An exciton in a dielectric quantum well

Both carriers lie in the midplane of a slab of width L = 0.5, with 3/2 times its surroundings' permittivity, so v = 1/r + 2Σ 0.2ⁿ/√(r² + 0.25n²) over n ≥ 1. In excitonic units the relative motion in the continuum plane has H = −½∇² + V, with V = −v. Enclose E, the second level with angular momentum m = 1.

Bounds are rounded outwards (lower ones down, upper ones up), and coefficients so as to lower each tangent and raise the parabola. Gaps and percentages come from the printed numbers.

On radial functions, with measure r dr, H = −½(d²/dr² + (1/r)d/dr) + 0.5/r² + V. Near 0, v ≈ 1/r + 0.8926, and far out v ≈ 1.5/r − (15/128)/r³. Since V ≥ −1.5/r, the Coulomb level with one node, n = 5/2, gives E ≥ −1.5²/(2·2.5²) = −9/50. V is convex in 1/r, so it lies above its tangent at r = 4.3, −0.0028 − 1.483/r. Hence E ≥ −0.0028 − 1.483²/(2·2.5²) ≥ −0.1788. V is concave in r², so it lies below the parabola −0.2247 + 0.0007483r² that touches at r = 10. Its frequency is ω = √0.0014966, so E ≤ −0.2247 + 4ω ≤ −0.0699.

Some values, each from the unrounded v:
r | r·v | V | tangent | parabola
0.2 | 1.17 | −5.83 | −7.42 | −0.225
0.6 | 1.36 | −2.26 | −2.47 | −0.224
2 | 1.48 | −0.738 | −0.744 | −0.222
3 | 1.49 | −0.496 | −0.497 | −0.218
5 | 1.50 | −0.299 | −0.299 | −0.206
6 | 1.50 | −0.249 | −0.250 | −0.198
9 | 1.50 | −0.167 | −0.168 | −0.164
20 | 1.50 | −0.0750 | −0.0770 | 0.0746
30 | 1.50 | −0.0500 | −0.0522 | 0.449

Temple's E ≥ ⟨H⟩ − variance/(ρ − ⟨H⟩) needs a floor ρ under all but two levels of m = 1. The tangent at r = 8.2, with n = 7/2, gives −0.0005 − 1.495²/(2·3.5²) ≥ −0.0918. That is used as ρ.

Lehmann's and Ritz's bounds from r (1 + (α − 2/3)r)exp(−αr), with a geometric sequence of α chosen afresh in each row. The moments (uncertified) are Ritz's, and the variance is that of the mixture with the highest Temple bound. Gaps are relative to the binding at the best upper bound.
functions | first α | ratio | ⟨r⟩ | ⟨v⟩ | variance | lower | upper | gap/binding | seconds, given the α
2 | 0.63 | 1.2 | 5.73 | 0.363 | 6.3e-4 | −0.1774 | −0.1692 | 0.048 | 0.02
3 | 0.46 | 1.5 | 6.52 | 0.334 | 2.3e-4 | −0.1723 | −0.1703 | 0.012 | 0.02
4 | 0.7 | 1.2 | 6.16 | 0.338 | 5.1e-5 | −0.17155 | −0.17112 | 0.0025 | 0.02
6 | 0.6 | 1.2 | 6.30 | 0.333 | 1.4e-6 | −0.171418 | −0.171406 | 7.0e-5 | 0.03
9 | 0.4 | 1.3 | 6.30 | 0.333 | 1.3e-7 | −0.1714082 | −0.1714067 | 8.8e-6 | 0.03
13 | 0.6 | 1.2 | 6.30 | 0.333 | 4.9e-10 | −0.1714069653 | −0.1714069613 | 2.3e-8 | 0.04

So −0.1714069653 ≤ E ≤ −0.1714069613. Half of the variance comes from r < 1.8 with two functions, and from r < 2.9 with 13. Relative to the binding energy, the earlier lower bounds fall short of the best upper one by 5.0% (Coulomb) and 4.3% (tangent).

Varying L:
L | tangent | parabola | lower | upper
0.175 | −0.18 | −0.07 | −0.17785 | −0.17784
0.35 | −0.1795 | −0.0699 | −0.17439 | −0.17438
0.5 | −0.1788 | −0.0699 | −0.17141 | −0.17140
0.7 | −0.1775 | −0.0698 | −0.16772 | −0.16770
1.4 | −0.1713 | −0.0695 | −0.15731 | −0.15730